Order of two Bloch levels at k = (0, 0, 1/2) in a triclinic lattice with space group P1̄

A particle in the infinite continuum has H = −∇² + V, with

V = −0.4 C₁ − 0.3 C₂ + 0.4 C₃
C₁ = cos x
C₂ = cos y
C₃ = cos z

The coordinates are the phases bᵢ·r of the cell's reciprocal basis, so ∇² = ∂x² + 0.5∂x∂y + 0.25∂x∂z + 1.25∂y² + 0.75∂y∂z + 1.5∂z², with energies in units of ħ²b₁²/2m. Reciprocal vectors G = (h, j, l) have integer entries, and |G|² = h² + 0.5hj + 0.25hl + 1.25j² + 0.75jl + 1.5l².

At Bloch vector k = (0, 0, 1/2), sector A is odd under (x, y, z) → (−x, −y, −z). Sector B is even under (−x, −y, −z). Bound their lowest levels, E_A and E_B, and Δ = E_B − E_A.

Bounds are rounded outwards (lower ones down, upper ones up). Percentages, and bounds on Δ for this V, come from the printed numbers.

Term by term, V ≥ v = −(0.4×1 + 0.3×1 + 0.4×1) = −1.1.

Sector A has symmetrized waves of kinetic energy 0.375, 1.25, 1.25, …, of which ten are needed.

function | kinetic energy t | mean square
f₁ = sin(z/2) | 0.375 | 1/2
f₂ = sin(x − z/2) | 1.25 | 1/2
f₃ = sin(y − z/2) | 1.25 | 1/2
f₄ = sin(x + z/2) | 1.5 | 1/2
f₅ = sin(y + z/2) | 2 | 1/2
f₆ = sin(x − y − z/2) | 2.375 | 1/2
f₇ = sin(x + y − z/2) | 2.625 | 1/2
f₈ = sin(3z/2) | 3.375 | 1/2
f₉ = sin(x − 3z/2) | 4 | 1/2
f₁₀ = sin(2x − z/2) | 4.125 | 1/2

C₁f₁ = −(1/2) f₂ + (1/2) f₄
C₂f₁ = −(1/2) f₃ + (1/2) f₅
C₃f₁ = −(1/2) f₁ + (1/2) f₈
Vf₁ = −0.2 f₁ + 0.2 f₂ + 0.15 f₃ − 0.2 f₄ − 0.15 f₅ + 0.2 f₈
C₁f₂ = −(1/2) f₁ + (1/2) f₁₀
C₂f₂ = (1/2) f₆ + (1/2) f₇
C₃f₂ = (1/2) f₄ + (1/2) f₉
Vf₂ = 0.2 f₁ + 0.2 f₄ − 0.15 f₆ − 0.15 f₇ + 0.2 f₉ − 0.2 f₁₀

So f₁ has energy θ = 0.375 − 0.2 = 0.175, and squared couplings (after normalization) w₂ = 0.2² = 0.04, w₃ = 0.15² = 0.0225, w₄ = 0.2² = 0.04, w₅ = 0.15² = 0.0225 and w₈ = 0.2² = 0.04. Orthogonal to f₁ and f₂, H ≥ t + v ≥ 1.25 − 1.1 = 0.15. So E = −0.1 is a lower bound if the Schur complement of H − E on f₁ and f₂ is nonnegative. Each other function lowers that by at most the product of its couplings over t + v − E, which leaves 1/2 × [[a, b], [b, c]], with
a = 0.275 − 0.0225/0.25 − 0.04/0.5 − 0.0225/1 − 0.04/2.375 ≥ 0.0656
c = 1.35 − 0.04/0.5 − 0.0225/1.375 − 0.0225/1.625 − 0.04/3 − 0.04/3.125 ≥ 1.2136
|b| = |0.2 + 0.04/0.5| ≤ 0.28
As a > 0 and ac ≥ b², E_A ≥ −0.1. From above, f₁ + u f₂ has energy (0.175 + 0.4 u + 1.25 u²)/(1 + u²), and u = −0.18 gives E_A ≤ 0.139.

Sector B starts at t = 0.375, 1.25, 1.25, …, of which ten are needed.

function | t | mean square
g₁ = cos(z/2) | 0.375 | 1/2
g₂ = cos(x − z/2) | 1.25 | 1/2
g₃ = cos(y − z/2) | 1.25 | 1/2
g₄ = cos(x + z/2) | 1.5 | 1/2
g₅ = cos(y + z/2) | 2 | 1/2
g₆ = cos(x − y − z/2) | 2.375 | 1/2
g₇ = cos(x + y − z/2) | 2.625 | 1/2
g₈ = cos(3z/2) | 3.375 | 1/2
g₉ = cos(x − 3z/2) | 4 | 1/2
g₁₀ = cos(2x − z/2) | 4.125 | 1/2

C₁g₁ = (1/2) g₂ + (1/2) g₄
C₂g₁ = (1/2) g₃ + (1/2) g₅
C₃g₁ = (1/2) g₁ + (1/2) g₈
Vg₁ = 0.2 g₁ − 0.2 g₂ − 0.15 g₃ − 0.2 g₄ − 0.15 g₅ + 0.2 g₈
C₁g₂ = (1/2) g₁ + (1/2) g₁₀
C₂g₂ = (1/2) g₆ + (1/2) g₇
C₃g₂ = (1/2) g₄ + (1/2) g₉
Vg₂ = −0.2 g₁ + 0.2 g₄ − 0.15 g₆ − 0.15 g₇ + 0.2 g₉ − 0.2 g₁₀

Here θ = 0.375 + 0.2 = 0.575, and w₂ = 0.2² = 0.04, w₃ = 0.15² = 0.0225, w₄ = 0.2² = 0.04, w₅ = 0.15² = 0.0225 and w₈ = 0.2² = 0.04. Keeping g₁ and g₂, with E = 0.079 below 1.25 − 1.1:
a = 0.496 − 0.0225/0.071 − 0.04/0.321 − 0.0225/0.821 − 0.04/2.196 ≥ 0.0088
c = 1.171 − 0.04/0.321 − 0.0225/1.196 − 0.0225/1.446 − 0.04/2.821 − 0.04/2.946 ≥ 0.9842
|b| = |−0.2 + 0.04/0.321| ≤ 0.0754
As a > 0 and ac ≥ b², E_B ≥ 0.079. From above, g₁ + u g₂ has energy (0.575 − 0.4 u + 1.25 u²)/(1 + u²), and u = 0.27 gives E_B ≤ 0.521.

So far −0.06 ≤ Δ ≤ 0.621, which leaves the order open. Now let P project on a sector's n functions of least kinetic energy, listed above or not. Ritz's upper bound ignores the rest. Schur's lower bound keeps the couplings to them, but lowers V to −1.1 among them. Aronszajn's lowers W = V + 1.1 ≥ 0 to WP(PWP)⁻¹PW, and also bounds the second level, which Temple's inequality needs.

sector | n | Ritz (upper) | Schur | Aronszajn | Temple | (upper − best lower)/splitting | time
A | 1 | 0.18 | −0.15 | −0.10 | no bound | 71% | 4 ms
A | 3 | 0.12 | −0.06 | −0.03 | −0.20 | 38% | 4 ms
A | 7 | 0.065 | 0.042 | 0.043 | 0.015 | 5.6% | 4 ms
A | 18 | 0.04961 | 0.04876 | 0.04880 | 0.04648 | 0.21% | 5 ms
A | 40 | 0.048964 | 0.048943 | 0.048943 | 0.048808 | 0.0053% | 7 ms
A | 88 | 0.04894541 | 0.04894539 | 0.04894539 | 0.04894527 | 5.1×10⁻⁶% | 16 ms
B | 1 | 0.58 | 0.00 | 0.05 | no bound | 134% | 4 ms
B | 3 | 0.50 | 0.24 | 0.28 | −1.30 | 56% | 4 ms
B | 7 | 0.462 | 0.434 | 0.435 | 0.378 | 6.8% | 4 ms
B | 18 | 0.44454 | 0.44369 | 0.44373 | 0.43971 | 0.21% | 5 ms
B | 40 | 0.443918 | 0.443890 | 0.443890 | 0.443572 | 0.0071% | 7 ms
B | 88 | 0.44389325 | 0.44389323 | 0.44389323 | 0.44389297 | 5.1×10⁻⁶% | 15 ms

Hence 0.39494782 ≤ Δ ≤ 0.39494786, and A is lower. Among all the levels at this k (uncertified), E_A is band 1 and E_B is band 2.

First-order perturbation theory gives Δ = 0.4. Second order gives 0.175 − 0.0625/0.875 − 0.04/1.125 − 0.0225/1.625 − 0.04/3 ≈ 0.04084 for A, which is provably too low, by about 2.1% of |Δ|. For B it gives 0.575 − 0.0625/0.875 − 0.04/1.125 − 0.0225/1.625 − 0.04/3 ≈ 0.44084, which is provably too low, by about 0.77% of |Δ|.

By Hellmann–Feynman, ⟨C⟩ is a level's slope in that term's amplitude. The means in the converged states are uncertified, and the last column is proved.

term | mean in f₁ | in state A | in g₁ | in state B | Δ without the term
C₁ | 0 | 0.36 | 0 | 0.36 | [0.395, 0.396]
C₂ | 0 | 0.24 | 0 | 0.26 | [0.397, 0.398]
C₃ | −1/2 | −0.56 | 1/2 | 0.42 | [−0.000001, 0.000001]